Temple and Schur bounds for Cr₄V as a 5-site fragment of the triangular lattice

Sites 1, 2, 3, 4 are Cr³⁺ (s = 3/2); site 5 is V⁴⁺ (s = 1/2). H = Σ J Sᵢ·Sⱼ over 6 bonds (model values, cm⁻¹):
J = 30 on 3–5
J = 18 on 3–4
J = 16 on 1–2, 1–3, 2–3, 2–4
Bound E(S), the lowest energy of total spin S, and find the ground state's spin.

Bounds are rounded outwards (lower ones down, upper ones up), and the squared elements w and the terms of Schur's sum are rounded up. Errors and differences come from the printed numbers.

With S(…) summing spins, H is H₀ = 16 S(1,4)·S₂ + 16 S(1,2,4,5)·S₃ plus V = 2 S₃·S₄ + 14 S₃·S₅. If S(1,4), S(1,2,4) and S(1,2,4,5) have spins a, b and c, H₀ has Kambe's levels ε = −8 a(a+1) + 8 b(b+1) − 8 c(c+1) + 8 S(S+1) − 60. Piece by piece,
  2 S₃·S(4,5) ≥ −2×(3/2)×(2 + 1) = −9
  12 S₃·S₅ ≥ −12×(1/2)×(3/2 + 1) = −15
Pairs in several pieces get their full J: 12 + 2 = 14 on 3–5. So V ≥ −9 − 15 = −24.

By Weyl, a sector's nth level is at least its nth ε − 24; ρ is this bound for n = 2. Its first Kambe state has ⟨H⟩ = η ≥ E, where each bond of V adds J × projection factors × the dot product of the groups it joins. V's squared elements w to other states follow from 6j symbols, and only nonzero ones are listed. Temple gives E ≥ η − Σw/(ρ − η) if η < ρ. The Schur complement gives E ≥ L if L < ρ and Σ w/(ε − 24 − L) ≤ η − L.

S = 1/2, 13 multiplets: (a, b, c) = (3, 3/2, 2) at ε = −168, (3, 3/2, 1) at −136, (3, 5/2, 2) at −128, (2, 3/2, 2) at −120, …
  η = −168 + 2×(3/5)×(−9/2) + 14×(1/4)×(−9/2) = −189.15, and ρ = −160.
  To (3, 3/2, 1) at −136: w = (4×2 − 5×14)²×3/320 < 36.04
  To (3, 5/2, 2) at −128: w = 2²×27/200 = 0.54
  To (2, 3/2, 2) at −120: w = 2²×5103/8000 = 2.5515
  To (2, 1/2, 1) at −112: w = 2²×21/64 = 1.3125
  To (2, 3/2, 1) at −88: w = 2²×21/1600 = 0.0525
  To (2, 5/2, 2) at −80: w = 2²×27/8000 = 0.0135
  Temple: E ≥ −189.15 − 40.51/29.15 ≥ −190.540.
  Schur: L = −190.429 works, as 36.04/30.429 + 0.54/38.429 + 2.5515/46.429 + 1.3125/54.429 + 0.0525/78.429 + 0.0135/86.429 ≤ 1.1844 + 0.0141 + 0.055 + 0.0242 + 0.0007 + 0.0002 = 1.2786 ≤ 1.279.

S = 3/2, 20 multiplets: (a, b, c) = (3, 5/2, 3) at ε = −152, (3, 3/2, 2) at −144, (3, 3/2, 1) at −112, (3, 5/2, 2) at −104, …
  η = −152 + 2×(17/42)×(−6) + 14×(1/6)×(−6) = −1196/7, between −170.85715 and −170.85714, and ρ = −168.
  To (3, 3/2, 2) at −144: w = 2²×21/50 = 1.68
  To (3, 5/2, 2) at −104: w = (17×2 − 35×14)²×1/2800 < 74.263
  To (2, 5/2, 3) at −104: w = 2²×128/245 < 2.0898
  To (2, 3/2, 2) at −96: w = 2²×147/250 = 2.352
  To (3, 7/2, 3) at −96: w = 2²×45/784 < 0.2296
  To (2, 5/2, 2) at −56: w = 2²×8/875 < 0.036572
  To (2, 7/2, 3) at −48: w = 2²×3/3920 < 0.0030613
  Temple: E ≥ −170.85715 − 80.6540333/2.85714 ≥ −199.087, worse than Weyl's −176.
  Schur: L = −172.945 works, as 1.68/4.945 + 74.263/44.945 + 2.0898/44.945 + 2.352/52.945 + 0.2296/52.945 + 0.036572/92.945 + 0.0030613/100.945 ≤ 0.33974 + 1.65231 + 0.0465 + 0.04443 + 0.00434 + 0.0004 + 0.00004 = 2.08776 ≤ 2.08785.

Diagonalization certifies −189.86176 ≤ E(1/2) ≤ −189.86175. Errors from that upper end, relative to η − E ≈ −189.15 + 189.86175 = 0.71175, with Schur and Ritz keeping the lowest Kambe states exactly:
  Weyl: ≥ −192 (300%)
  Temple: ≥ −190.540 (95.3%)
  1 state: ≥ −190.429 (80%), ≤ −189.15 (100%)
  2 states: ≥ −189.880 (2.6%), ≤ −189.776 (12%)
  3 states: ≥ −189.8708 (1.3%), ≤ −189.786 (11%)
  5 states: ≥ −189.86189 (0.020%), ≤ −189.86129 (0.065%)
Second-order perturbation theory, −189.15 − 36.04/32 − 0.54/40 − 2.5515/48 − 1.3125/56 − 0.0525/80 − 0.0135/88 ≈ −190.367, is too low by 71% of η − E.

For other spins Weyl gives E(5/2) ≥ −144 from (3, 7/2, 4), E(7/2) ≥ −96 from (3, 9/2, 5), E(9/2) ≥ −24 from (3, 9/2, 5), and no less for the rest. So S = 1/2 is lowest, by between −172.945 + 189.86175 = 16.91675 and −170.85714 + 189.86176 = 19.00462 cm⁻¹.